Testing second-order perturbation theory for a three-term power-law potential in three dimensions

(a) A particle in three dimensions has H = −∇² + V with V = r²/2 − r/10 − 8/r (ħ²/2m = 1). E₀ is its lowest energy with angular momentum ℓ = 1. Let C be the energy through second order in P = r²/2 − r/10. First order is too high and the second-order term is negative, which suggests E₀ ≥ C. Prove or refute this.
(b) As in (a), with V = r² − r/10 − 8/r and P = r² − r/10.

Bounds are rounded outwards (lower ones down, upper ones up), and in the proof C is rounded towards E₀. Gaps and percentages come from the rounded numbers as printed.

(a) Writing ψ = rYf(r), with Y a spherical harmonic, makes f a radial function in 5 dimensions, with ∇²f = f″ + 4f′/r and weight r⁴.

Without P the state is φ = e^(−2r), at energy −4. Averaging over the normalized φ², ⟨rⁿ⁺¹⟩/⟨rⁿ⟩ = (n + 5)/4, so ⟨r⟩ = 5/4, ⟨r²⟩ = 15/8, ⟨r³⟩ = 105/32, ⟨r⁴⟩ = 105/16 and ⟨r⁵⟩ = 945/64. Then the first order is ⟨r²/2 − r/10⟩ = 15/16 − 1/8 = 13/16. The correction gφ solves −∇²g + 4g′ = −r²/2 + r/10 + 13/16, and matching powers gives g = −r³/24 − 13r²/160. The second order is
  ⟨g(P − 13/16)⟩ = ⟨−r⁵/48 − 7r⁴/192 + 403r³/9600 + 169r²/2560⟩ = −315/1024 − 245/1024 + 2821/20480 + 507/4096 = −1461/5120
so C = −4 + 13/16 − 1461/5120 = −17781/5120 < −3.472.

For real W(r), integrating ‖f′ + Wf‖² by parts gives H = A†A + U, with A = d/dr + W and U = V + div W − W², where div W = W′ + 4W/r (it is enough to treat f that vanish near r = 0). As A†A ≥ 0, E₀ ≥ inf U, and a number lies under U if the difference can be written with no negative term. With W = br + a, U = (1/2 − b²)r² − (2ab + 1/10)r + 5b − a² + (4a − 8)/r, and inf U is largest near a = 2.00 and b = 0.225. For W = r/4 + 2,
  div W = 5/4 + 8/r and W² = r²/16 + r + 4
  U = 7r²/16 − 11r/10 − 11/4
  U + 2409/700 = 7r²/16 − 11r/10 + 121/175 = (7/16)(r − 44/35)² ≥ 0
so E₀ ≥ −2409/700 > −3.442. That exceeds C, so the claim is true here.

Upper bound. The mean energy of any trial state is at least E₀. The state f = e^(−ar) has ⟨rⁿ⁺¹⟩/⟨rⁿ⟩ = (n + 5)/(2a), and kinetic energy a². So ⟨H⟩ = a² + 15/(4a²) − 1/(4a) − 4a, which has a minimum near a = 2.29, and a = 7/3 gives E₀ ≤ 49/9 + 135/196 − 3/28 − 28/3 = −2917/882 < −3.307.

A more flexible state does better. Take f = (1 + r)φ with φ = e^(−11r/4), so that f′/φ = −11r/4 − 7/4. Averaging over the normalized φ², ⟨rⁿ⁺¹⟩/⟨rⁿ⟩ = 2(n + 5)/11, so ⟨1/r⟩ = 11/8, ⟨r⟩ = 10/11, ⟨r²⟩ = 120/121, ⟨r³⟩ = 1680/1331 and ⟨r⁴⟩ = 26880/14641. Then
  norm = ⟨r² + 2r + 1⟩ = 120/121 + 20/11 + 1 = 461/121
  kinetic = ⟨121r²/16 + 77r/8 + 49/16⟩ = 15/2 + 35/4 + 49/16 = 309/16
  potential = ⟨r⁴/2 + 9r³/10 + 3r²/10 − 81r/10 − 16 − 8/r⟩ = 13440/14641 + 1512/1331 + 36/121 − 81/11 − 16 − 11 = −468690/14641
and E₀ ≤ (309/16 − 468690/14641)/(461/121) < −3.333.

So −3.442 ≤ E₀ ≤ −3.333, a gap of 2.1% of the kinetic energy (5.15). Numerically (uncertified) E₀ ≈ −3.3397. On the same scale the lower bound misses it by 2.0%, and the upper bounds −3.307 and −3.333 by 0.63% and 0.13%. C ≈ −3.4729 lies below the numerical E₀ by 2.6% of that scale.

(b) Without P the state is φ = e^(−2r), at energy −4. Averaging over the normalized φ², ⟨rⁿ⁺¹⟩/⟨rⁿ⟩ = (n + 5)/4, so ⟨r⟩ = 5/4, ⟨r²⟩ = 15/8, ⟨r³⟩ = 105/32, ⟨r⁴⟩ = 105/16 and ⟨r⁵⟩ = 945/64. Then the first order is ⟨r² − r/10⟩ = 15/8 − 1/8 = 7/4. The correction gφ solves −∇²g + 4g′ = −r² + r/10 + 7/4, and matching powers gives g = −r³/12 − 7r²/40. The second order is
  ⟨g(P − 7/4)⟩ = ⟨−r⁵/12 − r⁴/6 + 49r³/300 + 49r²/160⟩ = −315/256 − 35/32 + 343/640 + 147/256 = −777/640
so C = −4 + 7/4 − 777/640 = −2217/640 < −3.46.

With W = a, U = r² − r/10 − a² + (4a − 8)/r, and inf U is largest near a = 2.31. For W = 7/3,
  div W = 28/(3r) and W² = 49/9
  U = r² − r/10 − 49/9 + 4/(3r)
  r(U + 13/4) = r³ − r²/10 − 79r/36 + 4/3 = (r − 5/6)²(r + 8/45) + (25/18)(r − 14/15)² ≥ 0
so E₀ ≥ −13/4 = −3.25. That exceeds C, so the claim is true here.

Upper bound. The state f = e^(−ar) has ⟨rⁿ⁺¹⟩/⟨rⁿ⟩ = (n + 5)/(2a), and kinetic energy a². So ⟨H⟩ = a² + 15/(2a²) − 1/(4a) − 4a, which has a minimum near a = 2.47, and a = 5/2 gives E₀ ≤ 25/4 + 6/5 − 1/10 − 10 = −53/20 = −2.65.

A more flexible state does better. Take f = (1 + 15r/8)φ with φ = e^(−25r/8), so that f′/φ = −375r/64 − 5/4. Averaging over the normalized φ², ⟨rⁿ⁺¹⟩/⟨rⁿ⟩ = 4(n + 5)/25, so ⟨1/r⟩ = 25/16, ⟨r⟩ = 4/5, ⟨r²⟩ = 96/125, ⟨r³⟩ = 2688/3125 and ⟨r⁴⟩ = 86016/78125. Then
  norm = ⟨225r²/64 + 15r/4 + 1⟩ = 27/10 + 3 + 1 = 67/10
  kinetic = ⟨140625r²/4096 + 1875r/128 + 25/16⟩ = 3375/128 + 375/32 + 25/16 = 5075/128
  potential = ⟨225r⁴/64 + 435r³/128 + 5r²/8 − 1129r/40 − 30 − 8/r⟩ = 12096/3125 + 1827/625 + 12/25 − 1129/50 − 30 − 25/2 = −180644/3125
and E₀ ≤ (5075/128 − 180644/3125)/(67/10) < −2.71.

So −3.25 ≤ E₀ ≤ −2.71, a gap of 9.1% of the kinetic energy (5.95). Numerically (uncertified) E₀ ≈ −2.722. On the same scale the lower bound misses it by 8.9%, and the upper bounds −2.65 and −2.71 by 1.2% and 0.20%. C ≈ −3.464 lies below the numerical E₀ by 12% of that scale.